Frustrating spins 1/2 and 5/2 on a triangle with a dangling site

Site 1 has spin s = 5/2; sites 2, 3, 4 have spin s = 1/2. H = Σ J Sᵢ·Sⱼ over 4 bonds:
J = 4 on 1–3
J = 1 on 2–3, 3–4
J = x on 1–2
As x rises from 0, bound the first point x* at which the ground state's total spin changes.

Bounds are rounded outwards (lower ones down, upper ones up), and the intercepts and slopes of the states' lines are rounded up. Percentages come from the printed bounds.

Write H = A + xB. For x ≤ 0, Lieb–Mattis applies to the sublattices {1,2,4} and {3}, of spins 5/2 + 2×1/2 = 7/2 and 1/2, so S = 3. Let E be the lowest energy with S = 3, and F that of the other 3 sectors. Certified diagonalization (<0.1 s) gives, at x = 0:
S | multiplets | energy ≥ | slope ⟨B⟩ ≤
1 | 1 | −6.501 | −1.749
2 | 3 | −7.001 | 0.001
3 | 3 | −7.379 | 1.207
4 | 1 | 5.499 | 1.251

Split B into solvable pieces:
  S₁·S₂ ≥ −(1/2)×(5/2 + 1) = −1.75
So B ≥ −1.75. By Weyl, F ≥ −7.001 − 1.75x while E's state at x = 0 gives E ≤ −7.378 + 1.207x, so x* ≥ 0.377/2.957 ≥ 0.127.

E and F are concave, so they lie above their chords and below their states' lines ⟨A⟩ + x⟨B⟩. The spin holds while one of E's lines is under F's chords, and has changed once one of F's lines is under E's chords. A coarse scan first finds the spin changed at x = 0.5, so start there.
x = 0.5: E ≥ −6.779 with line −7.375 + 1.194x, and F ≥ −7.8 (S = 2) with line −6.927 − 1.744x.
  −7.378 + 1.207x minus F's chord is −0.377 at 0 and 1.0255 at 0.5, so x* ≥ 0.5×0.377/1.4025 ≥ 0.134.
  −6.927 − 1.744x minus E's chord is 0.452 at 0 and −1.02 at 0.5, so x* ≤ 0.5×0.452/1.472 ≤ 0.154.
x = 0.14: E ≥ −7.2102 with line −7.3786 + 1.2031x, and F ≥ −7.1773 (S = 2) with line −6.9428 − 1.674x.
  [0, 0.14] is safe: at worst, at 0.14, −7.210 < −7.178.
  −7.3786 + 1.2031x minus F's chord is −0.032866 at 0.14 and 1.02295 at 0.5, so x* ≥ 0.14 + 0.36×0.032866/1.055816 ≥ 0.1512.
  −6.9428 − 1.674x minus E's chord is 0.03304 at 0.14 and −1.0008 at 0.5, so x* ≤ 0.14 + 0.36×0.03304/1.03384 ≤ 0.1516.

So 0.1512 ≤ x* ≤ 0.1516. The width is 0.26% of the lower end, and Weyl's bound reached 84% of that end. To first order in x, S = 1 would cross at (−6.501 + 7.379)/(1.207 + 1.749) ≈ 0.297. Classical spins start to cant near 0.190. Further diagonalization finds a ground state with S = 2 at x = 0.152, 0.5, 1, 1.5, 2, 3, 5 and 10.